Rydberg blockade on a 27-site patch of the kagome lattice, at detuning Δ = 4

27 atoms sit on a triangular grid of spacing 1 (dots are empty):
   .   1   .   .   .   .
 .   2   3   4   .   .
   5   .   6   .   .   .
 7   8   9  10  11  12
   .  13   .  14   .  15
16  17  18  19  20  21
  22   .  23   .   .   .
 .  24  25  26   .   .
   .  27   .   .   .   .
A radius of 2.3 blockades 122 pairs. No such pair may be doubly excited. In units of half the Rabi frequency, H = −Σ σˣᵢ − Δk on the allowed configurations, where k counts excited atoms and Δ = 4. Bound the lowest energy E₀.

Bounds, including those on Hψ/ψ, ⟨k⟩ and the cliques' levels, are rounded outwards (lower ones down, upper ones up) unless marked ≈. Widths come from the printed bounds.

Keeping the blockade only inside the cliques {1,2,3,4,6}, {5,7,8,9,13}, {10,19}, {11,12,14,15,20,21}, {16,17,18,22}, {23…27} enlarges the space, which can only lower the energy. Each clique is then a superatom whose drive grows as √size, with lowest level −(4 + √(16 + 4×6))/2 > −5.163, −(4 + √(16 + 4×5))/2 = −5, −(4 + √(16 + 4×4))/2 > −4.829 and −(4 + √(16 + 4×2))/2 > −4.45, so E₀ ≥ −5.163 − 3×5 − 4.829 − 4.45 = −29.442.

Off-diagonal elements are ≤ 0, so E₀ ≥ min Hψ/ψ for any ψ > 0 (Barta). The N(k) configurations with k excitations leave at most F(k) atoms free to be excited. Take ψ = 1.09ᵏ. Then Hψ/ψ (last column) is lowest for an excited set that leaves the most free:
k | N | such a set | its free atoms | F | −k/1.09 − 4k − 1.09F ≥
0 | 1 | {} | {1…27} | 27 | −29.43
1 | 27 | {1} | {7…27} | 21 | −27.81
2 | 229 | {1,7} | {10,11,12,14,15,18…27} | 15 | −26.19
3 | 737 | {4,5,12} | {16,17,18,19,22…27} | 10 | −25.66
4 | 813 | {1,7,10,15} | {22…27} | 6 | −26.21
5 | 204 | {1,7,10,22,26} | {15,21} | 2 | −26.77
6 | 4 | {1,7,10,15,22,26} | {} | 0 | −29.51
So this ψ gives E₀ ≥ −29.51. From above, ψ = 32ᵏ weights the rows by N×1024ᵏ, mostly k = 5 (4.7%) and k = 6 (95.2%). The unrounded weights give ⟨k⟩ ≥ 5.952, so E₀ ≤ −(4 + 2/32)⟨k⟩ ≤ −24.18.

Now let ψ be any function of k. Barta gives E₀ ≥ −27.31 if every ratio r(k) = ψ(k+1)/ψ(k) has F(k)r(k) ≤ 27.31 − 4k − k/r(k−1). Rounding each down:
  r(0) = 27.31/27 → 1.011
  r(1) = (27.31 − 4 − 1/1.011)/21 → 1.062
  r(2) = (27.31 − 8 − 2/1.062)/15 → 1.161
  r(3) = (27.31 − 12 − 3/1.161)/10 → 1.272
  r(4) = (27.31 − 16 − 4/1.272)/6 → 1.36
  r(5) = (27.31 − 20 − 5/1.36)/2 → 1.816
and finally 27.31 − 24 − 6/1.816 ≈ 0.0060 ≥ 0. This is a tridiagonal eigenproblem with squared off-diagonals (k+1)F(k) = 27, 42, 45, 40, 30, 12. Rayleigh's upper bound replaces F(k) by its mean (k+1)N(k+1)/N(k), giving 27, 2²×229/27 ≈ 33.9, 3²×737/229 ≈ 29.0, 4²×813/737 ≈ 17.6, 5²×204/813 ≈ 6.27, 6²×4/204 ≈ 0.706.

Or each excited atom brings its own factor:
atoms | neighbours | factor | true occupation ≈
1, 27 | 1: {2…6} | 1.78 | 0.47
15 | 15: {11,12,14,20,21} | 1.43 | 0.45
12, 21 | 12: {10,11,14,15,20,21} | 1.43 | 0.23
4, 26 | 4: {1,2,3,6,9,10,11} | 1.77 | 0.47
7, 16 | 7: {2,5,8,9,13,16,17} | 1.81 | 0.47
2, 24 | 2: {1,3…9} | 0.41 | 0.0002
3, 25 | 3: {1,2,4,5,6,8,9,10} | 0.46 | 0.0002
5, 22 | 5: {1,2,3,6,7,8,9,13} | 1.75 | 0.47
11, 20 | 11: {4,6,9,10,12,14,15,19,20,21} | 0.49 | 0.0001
6, 23 | 6: {1…5,8,9,10,11,13,14} | 0.31 | 0.0002
8, 17 | 8: {2,3,5,6,7,9,10,13,16,17,18} | 0.31 | 0.0002
10, 19 | 10: {3,4,6,8,9,11,12,13,14,18,19,20} | 1.76 | 0.47
14 | 14: {6,9…13,15,18,19,20,21,23} | 0.39 | 0.0003
13 | 13: {5…10,14,16,17,18,19,22,23} | 0.22 | <0.0001
9, 18 | 9: {2…8,10,11,13,14,17,18,19} | 0.46 | 0.0001
Of the 2015 configurations, none is worse than the first of these three:
  none excited, all free: −2×1.78 − 2×0.41 − 4×0.46 − 2×1.77 − 2×1.75 − 4×0.31 − 2×1.81 − 2×1.76 − 2×0.49 − 3×1.43 − 0.22 − 0.39 ≥ −27.520
  {1,7,10,15,22,26} excited, none free: −24 − 1/1.78 − 1/1.81 − 1/1.76 − 1/1.43 − 1/1.75 − 1/1.77 ≥ −27.519
  {1,7,10,21,22,26} excited, none free: −24 − 1/1.78 − 1/1.81 − 1/1.76 − 1/1.43 − 1/1.75 − 1/1.77 ≥ −27.519
So E₀ ≥ −27.520, against −29.51 with one factor.

Barta's and Rayleigh's bounds, each optimized separately, with parameters counted after symmetry and widths relative to the 1.643 that driving provably gains below −24:
  ψ(k), from the two tridiagonal eigenvalues (6 parameters): [−27.3058, −24.2171], 188%
  a factor per excited atom (15 parameters, 0.1 s): [−27.5158, −24.9448], 156%
  × a function of k (20 parameters, 0.2 s): [−26.0628, −24.9601], 67%
  × a factor per free atom (34 parameters, 0.5 s): [−25.7264, −25.5692], 9.6%
  × pair factors at distance 2 in the blockade graph (102 parameters, 3 s): [−25.6814, −25.6016], 4.9%
  eigenvector (all 2015 configurations): [−25.6431, −25.6430]

With 102 parameters, the ψ found by minimizing ⟨H⟩ has min Hψ/ψ ≈ −176.21, while Barta's best ψ has ⟨H⟩ ≈ −25.39.

Eigenvectors also give E₀ ≥ −24.2412 at Δ = 3.75 and −27.0554 at 4.25. By concavity in Δ, the ground state's ⟨k⟩ lies between 4(25.643 − 24.2412) = 5.6072 and 4(27.0554 − 25.643) = 5.6496. So a measurement finds one of the 4 maximum independent sets with probability ≥ ⟨k⟩ − 5 ≥ 0.6072 (numerically 0.68).